Ground-state bootstrap of a loop of three Josephson junctions

Superconducting islands 1 and 2 and the ground, 0, are joined by the junctions 1–0 (area 0.5), 1–2 (area 0.5, flux phase π) and 2–0. A junction of the default area, 1, has capacitance C and Josephson energy 6, in units of e²/2C. A further capacitance 2C joins each of 1–0 and 2–0. H = 4nᵀc⁻¹n + V, where c is the capacitance matrix in units of C, nⱼ = −i ∂/∂φⱼ counts Cooper pairs, with no cut-off, and
  V = −3 cos φ₁ − 6 cos φ₂ + 3 cos(φ₁ − φ₂).
Bound the ground energy E₀ on both sides.

Bounds, including derived ones, are rounded outwards (lower ones down, upper ones up). Gaps and growth factors come from the printed numbers.

Here c = [3, −0.5; −0.5, 3.5], so the charging energy is (56n₁² + 16n₁n₂ + 48n₂²)/41. The ground state is invariant under (φ₁, φ₂) → (−φ₁, −φ₂). For an angle θ, write i[H, θ] = 2κm with [θ, m] = i, and V′ = i[m, V]. The stationarity of m sin tθ is the recursion 2κt⟨m cos tθ m⟩ = ⟨V′ sin tθ⟩ − ½κt³⟨cos tθ⟩. For instance, at t = 1:
  θ = φ₁: κ = 56/41, m = (7n₁ + n₂)/7, V′ = (21 sin φ₁ + 6 sin φ₂ − 18 sin(φ₁ − φ₂))/7
    ⟨m cos θ m⟩ = (861 − 392⟨cos φ₁⟩ − 738⟨cos φ₂⟩ − 861⟨cos 2φ₁⟩ − 246⟨cos(φ₁ + φ₂)⟩ + 246⟨cos(φ₁ − φ₂)⟩ + 738⟨cos(2φ₁ − φ₂)⟩)/1568
  θ = φ₁ − φ₂: κ = 88/41, m = (6n₁ − 5n₂)/11, V′ = (18 sin φ₁ − 30 sin φ₂ − 33 sin(φ₁ − φ₂))/11
    ⟨m cos θ m⟩ = (−1353 + 1230⟨cos φ₁⟩ + 738⟨cos φ₂⟩ − 968⟨cos(φ₁ − φ₂)⟩ − 738⟨cos(2φ₁ − φ₂)⟩ − 1230⟨cos(φ₁ − 2φ₂)⟩ + 1353⟨cos(2φ₁ − 2φ₂)⟩)/3872
  θ = φ₂: κ = 48/41, m = (n₁ + 6n₂)/6, V′ = 0.5 sin φ₁ + 6 sin φ₂ + 2.5 sin(φ₁ − φ₂)
    ⟨m cos θ m⟩ = (492 − 205⟨cos φ₁⟩ − 96⟨cos φ₂⟩ − 41⟨cos(φ₁ + φ₂)⟩ + 41⟨cos(φ₁ − φ₂)⟩ − 492⟨cos 2φ₂⟩ + 205⟨cos(φ₁ − 2φ₂)⟩)/384

For a real periodic F, H is the local energy ε = (H exp F)/exp F plus a positive form in the operators ∂ⱼ − ∂ⱼF. Take
  F = 0.7 cos φ₁ + 1.4 cos φ₂ − 0.6 cos(φ₁ − φ₂)
  ∂₁F = −0.7 sin φ₁ + 0.6 sin(φ₁ − φ₂)
  ∂₂F = −1.4 sin φ₂ − 0.6 sin(φ₁ − φ₂)
  ε = (−1915 − 1255 cos φ₁ − 3966 cos φ₂ + 343 cos 2φ₁ + 196 cos(φ₁ + φ₂) + 1559 cos(φ₁ − φ₂) + 1176 cos 2φ₂ − 504 cos(2φ₁ − φ₂) − 840 cos(φ₁ − 2φ₂) + 396 cos(2φ₁ − 2φ₂))/1025
A sum of squares proves ε ≥ −4.89, so E₀ ≥ −4.89. With more harmonics,
  F = 0.76 cos φ₁ + 1.63 cos φ₂ − 0.66 cos(φ₁ − φ₂) − 0.07 cos 2φ₂ − 0.03 cos(2φ₁ − φ₂) + 0.06 cos(φ₁ − 2φ₂)
  ε = (−125090 − 49202 cos φ₁ − 159576 cos φ₂ + 22172 cos 2φ₁ + 8146 cos(φ₁ + φ₂) + 60968 cos(φ₁ − φ₂) + 60627 cos 2φ₂ − 168 cos(2φ₁ + φ₂) − 39096 cos(2φ₁ − φ₂) − 1064 cos(φ₁ + 2φ₂) − 36526 cos(φ₁ − 2φ₂) − 13692 cos 3φ₂ − 2964 cos(3φ₁ − φ₂) + 24282 cos(2φ₁ − 2φ₂) + 15378 cos(φ₁ − 3φ₂) + 588 cos 4φ₂ + 3366 cos(3φ₁ − 2φ₂) − 6168 cos(2φ₁ − 3φ₂) − 924 cos(φ₁ − 4φ₂) + 135 cos(4φ₁ − 2φ₂) − 378 cos(3φ₁ − 3φ₂) + 486 cos(2φ₁ − 4φ₂))/51250
Now ε ≥ −4.77, so E₀ ≥ −4.77.

At level L, an operator O combines products of up to L of V's exponentials, and of up to L − 1 with one nⱼ. Every state has ⟨O†O⟩ ≥ 0, and the ground state is stationary and has ⟨O†[H, O]⟩ ≥ 0 too. The least and greatest ⟨H⟩ that they allow bound E₀, by exactly checked semidefinite duals. The gap is from the lower bound to the best trial energy, relative to the zero-point energy, E₀ − min V ≈ 2.21.

L | operators | lower, from ⟨O†O⟩ alone | lower | upper | gap | seconds
1 | 9 | −4.93 | −4.77 | none | 0.11 | 0.06
2 | 33 | −4.552 | −4.5390 | −3.82 | 0.0015 | 0.3
3 | 75 | −4.5379 | −4.535797 | −4.21 | 3.0×10⁻⁵ | 4
4 | 135 | −4.53636 | −4.5357331 | −4.26 | 1.1×10⁻⁶ | 34

Trial states give E₀ ≤ −4.28 (a product state) and E₀ ≤ −4.5357307 (all |nⱼ| ≤ 15). The bootstrap's upper bound can't pass about −4.35, the ground energy with n shifted by (0.5, 0.5), whose commutators are the same. With constraints left out at level 2:

restriction | lower | distance from the best trial energy grows by
no exponential multiplies an nⱼ | −4.571 | ×11
only multiples of one term's angle | −4.5419 | ×1.9
no new operator uses φ₁ | −4.557 | ×6.5
no new operator uses φ₁ − φ₂ | −4.547 | ×3.4
no new operator uses φ₂ | −4.570 | ×10

The constraints bound other means too. The last two columns are uncertified.

mean of | certified at level 2, with ⟨H⟩ ≤ the trial energy | an optimum of ⟨O†O⟩ ≥ 0 at level 1 | product state
cos φ₁ | [0.220, 0.285] | 0.30 | 0.34
cos(φ₁ − φ₂) | [−0.010, 0.043] | −0.091 | 0.28
cos φ₂ | [0.7866, 0.7926] | 0.76 | 0.83
n₁² | [0.083, 0.107] | 0.12 | 0.060
n₁n₂ | [0.011, 0.030] | −0.025 | 0 within 10⁻⁴
n₂² | [0.651, 0.672] | 0.55 | 0.66

O = −sin φ₁ + 0.5 sin φ₂ − 0.3 sin(φ₁ − φ₂) has zero mean, ⟨O[H, O]⟩ ≤ 1.206 and ⟨O²⟩ ≥ 1.101, so E₁ − E₀ ≤ 1.096 (diagonalization gives 1.000). With a flux phase of 0 on junction 1–2 instead, level 2 and a trial state put E₀ in [−8.0570, −8.0541], lower by at least 3.51. With a flux phase of π/2 on junction 1–2 instead, level 2 and a trial state put E₀ in [−6.9198, −6.9173], lower by at least 2.38. The harmonic approximation min V + ½Σω, with min V ≈ −6.75 and ω ≈ 1.96, 3.70, gives −3.92, which is provably too high.